Bounds from concavity in the Hubbard model on the two-leg ladder at n = 1

Spin-½ electrons move on an infinite one-dimensional lattice with sites A and B in each cell. Each cell's bonds, with the far end's cell offset in brackets, are of two types:
  α (legs): A–A(1), B–B(1), with t = 1
  β (rungs): A–B, with t = 0.5
Each site has three bonds.

  H = −Σ_bonds t T_ij + Σ_sites (U/2) q_i²,

with T_ij = Σ_σ (c†_iσ c_jσ + h.c.) and q_i = n_i − 1. Here U = 2. There is n = 1 electron per site, and e is the ground-state energy per site. What do energy bounds at other values of U prove about w = ⟨∂H/∂U⟩ per site, in any ground state at U = 2?

Bounds on e and w are rounded outwards (lower ones down, upper ones up), and a tiny safety margin can shift even round values. Gaps come from the printed numbers.

Here w = 0.5⟨q_i²⟩, averaged over equivalent terms. The ground state at U = 2 is a trial state at any other U, so e(U) ≤ e(2) + (U − 2)w. A lower bound at a larger U therefore limits w from below, and one at a smaller U from above.

Lower bounds come from Anderson's argument. In a symmetry-averaged state equivalent terms have equal means, so one cell of H has the same mean as any cluster operator h with the same total coefficient for each type of term. That mean is at least the lowest level of h over all particle numbers. All sites are equivalent. The coefficients are optimized on the sites A0 A1 B1 A2, and then on A0 B0 A1 B1 A2 B2 A3 B3, there with T_ij and S_i·S_j allowed on further pairs (S_i the spin at i), in 3 s a point. Sites are named by position, so B1 is site B of cell 1. Upper bounds are from matrix-product states of bond dimension up to 56. The gap between the two is given relative to the energy that the upper bound gains over uncorrelated sites, filled at random so as to minimize just the on-site terms. These have energy 0.

At U = 2, with sites numbered from 1 as listed, the coefficients on four sites round to
  h = −2(T_12 + T_24)/2 − 0.5 T_23 + 2 q_2².
With 0, 1, 2, … electrons the lowest levels are about 2.00, −0.80, −2.162, −2.162, −2.162, −2.162, −2.162, −0.80, 2.00. The proved minimum gives e ≥ −2.1623/2 ≥ −1.082.

At U = 4, the coefficients on four sites round to
  h = −2(T_12 + T_24)/2 − 0.5 T_23 + 0.49(q_1² + q_4²)/2 + 3.53 q_2² − 0.02 q_3².
The levels are about 4.00, −0.11, −1.44, −1.592, −1.589, −1.592, −1.44, −0.11, 4.00. The proved minimum gives e ≥ −1.5922/2 ≥ −0.797. A separate certificate, not shown, has less rounded coefficients, and its own minimum over all particle numbers gives −0.795.

The table's other lower bounds, including all those on 8 sites, come from separate certificates that are not shown. Unless stated otherwise, what follows uses the better lower bound in each row.
U | lower bound, 4 sites | lower bound, 8 sites | upper bound | gap
0 | −1.501 | −1.417 | – | –
0.5 | −1.381 | −1.296 | – | –
1 | −1.271 | −1.185 | −1.057 | 12%
1.5 | −1.172 | −1.082 | – | –
2 | −1.082 | −0.987 | −0.866 | 14%
3 | −0.926 | −0.824 | – | –
4 | −0.795 | −0.693 | −0.597 | 16%
6 | −0.597 | −0.508 | – | –
8 | −0.463 | −0.391 | – | –

The chords from U = 2 are:
  to 0: w ≤ (−0.866 + 1.417)/2 ≤ 0.276
  to 0.5: w ≤ (−0.866 + 1.296)/1.5 ≤ 0.287
  to 1: w ≤ (−0.866 + 1.185) ≤ 0.319
  to 1.5: w ≤ (−0.866 + 1.082)/0.5 ≤ 0.432
  to 3: w ≥ (−0.824 + 0.866) ≥ 0.042
  to 4: w ≥ (−0.693 + 0.866)/2 ≥ 0.086
  to 6: w ≥ (−0.508 + 0.866)/4 ≥ 0.089
  to 8: w ≥ (−0.391 + 0.866)/6 ≥ 0.079
So 0.089 ≤ w ≤ 0.276, from U = 6 and 0. The trial state has 0.172 (uncertified). With four sites the range is 0.067 to 0.318. The short chord to 3 is not the best, and over so small a step the gap 0.121 amounts to 0.12 in w.

At U = 1 the best chords go to 4 and 0: w ≥ (−0.693 + 1.057)/3 ≥ 0.121 and w ≤ (−1.057 + 1.417) ≤ 0.360, against 0.210 in the trial state.
At U = 4 the best chords go to 8 and 1.5: w ≥ (−0.391 + 0.597)/4 ≥ 0.051 and w ≤ (−0.597 + 1.082)/2.5 ≤ 0.194, against 0.102 in the trial state.
These two ranges overlap, so they do not prove that w changes at all. Concavity also fills in the table: e(2.5) is at least the average of −0.987 and −0.824, so at least −0.906, and at most −0.866 + 0.5 × (0.276) ≤ −0.728.